Choosing moments to bound the energy of tetracene in the Pariser–Parr–Pople model

The molecule is C₁₈H₁₂, with the SMILES c1ccc2cc3cc4ccccc4cc3cc2c1. Its 18 carbons, numbered in that order, have one π orbital each, and the 21 bonds are 1–2–…–18, 1–18, 4–17, 6–15 and 8–13. The Hamiltonian is H = −t Σ hᵢⱼ + U Σ nᵢ↑nᵢ↓ + Σ Vᵢⱼ(nᵢ − 1)(nⱼ − 1), where hᵢⱼ = Σσ (c†ᵢσ cⱼσ + h.c.) hops along a bond. Here t = 2.4 eV and U = 8 eV. The geometry is idealized as flat, with bonds of 1.4 Å and regular rings. The last sum has each pair of atoms once. At r Å apart, Vᵢⱼ is the screened form U/(2√(1 + 0.6117r²)) rounded to 0.01 eV, which at the shortest distances gives 2.70 eV at 1.40 Å, 1.87 eV at 2.42 Å and 1.66 eV at 2.80 Å.

E₀ is the lowest energy of this finite lattice model with 18 π electrons. Which of 10 families of constraints raise a lower bound on it most?

Bounds are rounded outwards (lower ones down, upper ones up). Unless stated otherwise, gaps and percentages come from the printed numbers.

The Hückel levels are ±5.920, ±5.264, ±4.266, ±3.520, ±3.108, ±2.864, ±2.400, ±1.866 and ±0.708 eV, so 18 free electrons close a shell below a gap of 1.416 eV, at a total of −59.83 eV. With the interaction, the best determinant found, which breaks spin symmetry with |n↑ − n↓| up to 0.48, gives E₀ ≤ −35.570 eV, and a matrix-product state of bond dimension 200 gives E₀ ≤ −38.870 eV. Their difference, 3.300 eV, serves as the correlation energy.

A ground state makes the matrix ⟨A†B⟩ positive semidefinite for A, B in any list of operators, and has ⟨A†(Σnᵢ − 18)⟩ = 0, so the least ⟨H⟩ under these conditions is a lower bound. The first list has 1, cᵢσ, nᵢ, nᵢ↑nᵢ↓, cᵢ↑cᵢ↓, the spins Sᵢ and their adjoints. Averaging over spin rotations, particle–hole conjugation and the four permutations of the atoms that preserve H leaves 210 unknown moments, and the bound is −59.834 eV, which up to rounding is no better than dropping the interaction. No state has the optimal moments found. They make atom 6 empty, single and double with probabilities p₀ = 0.000, p₁ = 1.000 and p₂ = 0.000, for which Cauchy–Schwarz limits √(⟨h₅₆⟩² + ⟨h₆₇⟩² + ⟨h₆,₁₅⟩²) to √(8p₁)(√p₀ + √p₂) = 0.00, yet they have √(1.169² + 1.169² + 0.916²) = 1.89.

At atom 4 the equations of motion are
  [c₄↑, H] = −2.4c₃↑ − 2.4c₅↑ − 2.4c₁₇↑ + 8n₄↓c₄↑ + φc₄↑,
  [n₄↓c₄↑, H] = 8n₄↓c₄↑ + φn₄↓c₄↑ − 2.4(n₄↓c₃↑ − S⁻₄c₃↓ + c†₃↓c₄↑c₄↓) − 2.4(n₄↓c₅↑ − S⁻₄c₅↓ + c†₅↓c₄↑c₄↓) − 2.4(n₄↓c₁₇↑ − S⁻₄c₁₇↓ + c†₁₇↓c₄↑c₄↓),
where φ = 2.7(n₃ − 1) + 2.7(n₅ − 1) + 2.7(n₁₇ − 1) + 1.87(n₂ − 1) + … is the potential of the other atoms.
They suggest some of these 10 candidates, each taken together with adjoints, spin-rotated images and i ↔ j:
- Hubbard operators: nᵢ↓cᵢ↑ on the 18 atoms
- bond hops: c†ᵢσ cⱼσ′ on the 21 bonds
- spin-dressed electrons: Sᶻᵢcⱼ↑ + S⁻ᵢcⱼ↓ on the 21 bonds
- pair-dressed holes: c†ⱼ↓cᵢ↑cᵢ↓ on the 21 bonds
- spin-3/2 operators: S⁺ᵢcⱼ↓ on the 21 bonds
- spin-dressed Hubbard operators: Sᶻᵢ(nⱼ↓ − ½)cⱼ↑ + S⁻ᵢ(nⱼ↑ − ½)cⱼ↓ on the 21 bonds
- distant charge dressings: nᵢcₖ↑ on the 30 pairs i, k two bonds apart
- distant hops: c†ᵢσ cₖσ′ on the 30 pairs i, k two bonds apart
- two-site density matrices: ρ ⪰ 0 on the 21 bonds
- three-site density matrices: ρ ⪰ 0 on the 30 connected triples

Each round tries every candidate left. The table gives the share of the remaining gap that it closes, and the best is kept. A row ends when its family is kept. We stop after six rounds. Figures for sets whose bounds aren't printed use unrounded values.

candidate | round 1 | round 2 | round 3 | round 4 | round 5 | round 6
Hubbard operators | 78%
bond hops | 76% | 34%
spin-dressed electrons | 0% | 22% | 36%
pair-dressed holes | 37% | 3% | 15% | 18% | 7% | 6%
spin-3/2 operators | 0% | 0% | 0% | <0.1% | 0% | 0%
spin-dressed Hubbard operators | 0% | 8% | 15% | 7% | 11% | 8%
distant charge dressings | 0% | 17% | 7% | 10% | 11% | 14%
distant hops | 0% | <0.1% | 21% | 19% | 12%
two-site density matrices | 23% | 1% | 1% | 9% | 0% | 0%
three-site density matrices | 57% | 20% | 12% | 21%

round | added | moments | largest block | seconds for the kept set | E₀ ≥ | gap/correlation energy
1 | Hubbard operators | 271 | 10 | 0.2 | −43.474 | 140%
2 | bond hops | 595 | 13 | 0.7 | −41.897 | 92%
3 | spin-dressed electrons | 862 | 21 | 1.1 | −40.794 | 58%
4 | three-site density matrices | 1053 | 21 | 2.3 | −40.394 | 46%
5 | distant hops | 1656 | 21 | 6.6 | −40.215 | 41%
6 | distant charge dressings | 2330 | 36 | 13 | −40.032 | 35%

The spin-dressed electrons work together with the Hubbard operators: they raise the bound by under 0.001 eV in round 1, but by 1.011 eV in round 2. Once the Hubbard operators are in, the gain from bond hops falls from 15.990 eV to 1.577 eV. Leaving one family out of the final set multiplies its gap by 1.39 (Hubbard operators), 1.98 (bond hops), 1.65 (spin-dressed electrons), 1.16 (three-site density matrices), 1.17 (distant hops) and 1.16 (distant charge dressings).

Here are some uncertified moments of the optima found, beside the symmetry-averaged trial state's. Some spin correlations are left out.

moment | round 1 | round 2 | round 6 | trial state
⟨n₁↑n₁↓⟩ | 0.154 | 0.145 | 0.158 | 0.169
⟨n₃↑n₃↓⟩ | 0.143 | 0.138 | 0.155 | 0.165
⟨n₄↑n₄↓⟩ | 0.173 | 0.165 | 0.178 | 0.190
⟨n₅↑n₅↓⟩ | 0.126 | 0.125 | 0.148 | 0.162
⟨n₆↑n₆↓⟩ | 0.173 | 0.165 | 0.178 | 0.190
⟨h₁₂⟩ | 1.177 | 1.143 | 1.089 | 1.062
⟨h₁,₁₈⟩ | 1.295 | 1.283 | 1.333 | 1.388
⟨h₃₄⟩ | 1.058 | 1.048 | 1.014 | 0.967
⟨h₄₅⟩ | 1.101 | 1.099 | 1.124 | 1.148
⟨h₄,₁₇⟩ | 0.953 | 0.947 | 0.927 | 0.959
⟨h₅₆⟩ | 1.097 | 1.090 | 1.089 | 1.078
⟨h₆,₁₅⟩ | 0.920 | 0.910 | 0.892 | 0.930
⟨S₁·S₂⟩ | – | – | −0.220 | −0.189
⟨S₁·S₁₈⟩ | – | – | −0.323 | −0.323
⟨S₃·S₄⟩ | – | – | −0.183 | −0.151
⟨S₄·S₅⟩ | – | – | −0.231 | −0.218
⟨S₄·S₁₇⟩ | – | – | −0.133 | −0.141
⟨S₅·S₆⟩ | – | – | −0.216 | −0.191

With the multipliers checked in interval arithmetic, the families kept give −40.032 ≤ E₀ ≤ −38.870 eV. For the plain Hubbard model on the same graph, in units of t, here is the bracket with the first list and Hubbard operators, and the share of it that one more family closes.

model | Hubbard, U = 1t | Hubbard, U = 2t | Hubbard, U = 4t
E₀ ≤ | −20.722 | −17.116 | −11.747
E₀ ≥ | −20.985 | −17.936 | −13.608
bond hops | 0% | 0% | 0%
spin-dressed electrons | 47% | 52% | 50%
pair-dressed holes | 8% | 7% | 6%
spin-3/2 operators | 0% | 0% | 0%
spin-dressed Hubbard operators | 18% | 20% | 26%
distant charge dressings | 13% | 8% | 3%
distant hops | 0% | 0% | 0%
two-site density matrices | 0% | 0% | 0%
three-site density matrices | 5% | 8% | 13%